Delsarte–Yudin bounds for 33 pure states on ℂP² with the flat-topped repulsion exp(−(r/0.6)³)

N = 33 pure states of a system with 3 levels act as classical particles. Unit vectors x and y have the distance r = √(1 − |⟨x,y⟩|²). The energy E sums exp(−(r/0.6)³) over all 528 pairs, and E₀ is its minimum. Particles may coincide.

Bounds are rounded outwards (lower ones down, upper ones up). Gaps and the slack on the trial come from the printed bounds.

Write exp(−(r/0.6)³) as f(t), with t = |⟨x,y⟩|². The zonal polynomials of ℂP² are P₁ = (3t − 1)/2, P₂ = (10t² − 8t + 1)/3, P₃ = (35t³ − 45t² + 15t − 1)/4, P₄ = (126t⁴ − 224t³ + 126t² − 24t + 1)/5, P₅ = (462t⁵ − 1050t⁴ + 840t³ − 280t² + 35t − 1)/6, … By the addition theorem, each structure factor S_k = 1 + (2/33) Σ_pairs P_k(t) is a sum of squares. For h = Σ c_k P_k,
E = 544.5 c₀ − 16.5 h(1) + Σ_pairs (f − h) + 16.5 Σ_(k≥1) c_k S_k,
so E₀ ≥ 544.5 c₀ − 16.5 h(1) if h ≤ f and c₁, c₂, … ≥ 0. Numerically f = 0.151 + 0.505 P₁ + 0.412 P₂ + 0.0780 P₃ − 0.0678 P₄ − 0.0517 P₅ − 0.0169 P₆ + … The negative P₄ term rules out h = f.

Linear programs find h, and interval arithmetic proves h ≤ f. The dual optimum (uncertified) gives a particle w partners at each contact point t, and its first negative S_k shows the least degree worth trying next.
degree | t (w) with w ≥ 0.01 | f(t) | lower bound | next S_k ≤ −0.002 (k ≤ 20) | seconds
1 | 0.313 (32) | 0.072 | 37.7 | S₂ = −4.6 | 0.03
2 | 0 (9.8), 0.45 (22.2) | 0.01, 0.151 | 57.05 | S₃ = −2.4 | 0.03
3 | 0 (8.3), 0.4 (22.9), 1 (0.83) | 0.01, 0.116, 1 | 59.05 | S₅ = −0.26 | 0.03
5 | 0.006 (8.5), 0.403 (22.7), 1 (0.81) | 0.01, 0.118, 1 | 59.11 | – | 0.04

The best of 300 descents puts the particles on 18 sites, to within r = 0.02: 15 sites holding 2 and 3 sites holding 1. Between sites t runs from 3×10⁻⁵ to 0.579. Its S_k start 0.0031, 0.023, 0.55, 4.9, 0.31, 2.0. Its verified energy gives 59.11 ≤ E₀ ≤ 60.18. Random positions average 79.89, so the correlation energy (the amount that the upper bound saves) is 19.71. Relative to the correlation energy, the gap is 114% at degree 1, 16% at 2, 5.7% at 3 and 5.4% at 5.

A short certificate is exactly
h = 0.1387 + 0.458 P₁ + 0.344 P₂ + 0.059 P₃,
with h ≤ f proved on 19 subintervals. It has h(1) = 0.9997 against f(1) = 1, so E₀ ≥ 59.02. Its slack on the trial is 1.16. From unrounded values, the S_k supply 59.6% of that, including S₂ (11.3%) and S₃ (46.3%). The table shares out the rest, assigning the trial's pairs to the nearest local minimum of f − h.
t | P₁, P₂, P₃ | f | h | pairs | share of slack
0 | −0.5, 0.333, −0.25 | 0.0098 | 0.0096 | 132 | 9.6%
0.399 | 0.099, −0.2, 0.011 | 0.1157 | 0.1157 | 381 | 30.4%
1 | 1, 1, 1 | 1.0000 | 0.9997 | 15 | 0.4%

The same h gives E₀ ≥ 0.06935N² − 0.49985N for every N.
N | lower | trial's sites × occupancy | upper
31 | 51.15 | 11×2 + 9×1 | 52.39
32 | 55.01 | 13×2 + 6×1 | 56.24
33 | 59.02 | 15×2 + 3×1 | 60.18
34 | 63.17 | 16×2 + 2×1 | 64.28
35 | 67.45 | 17×2 + 1×1 | 68.55

Must particles come close? If all pairs have r ≥ r₀, h ≤ f is only needed there, and degree 20 gives E ≥ 59.42 for r₀ = 0.1, E ≥ 60.14 for r₀ = 0.2 and E ≥ 61.03 for r₀ = 0.3. The last exceeds the upper bound, so every ground state has a pair with r < 0.3.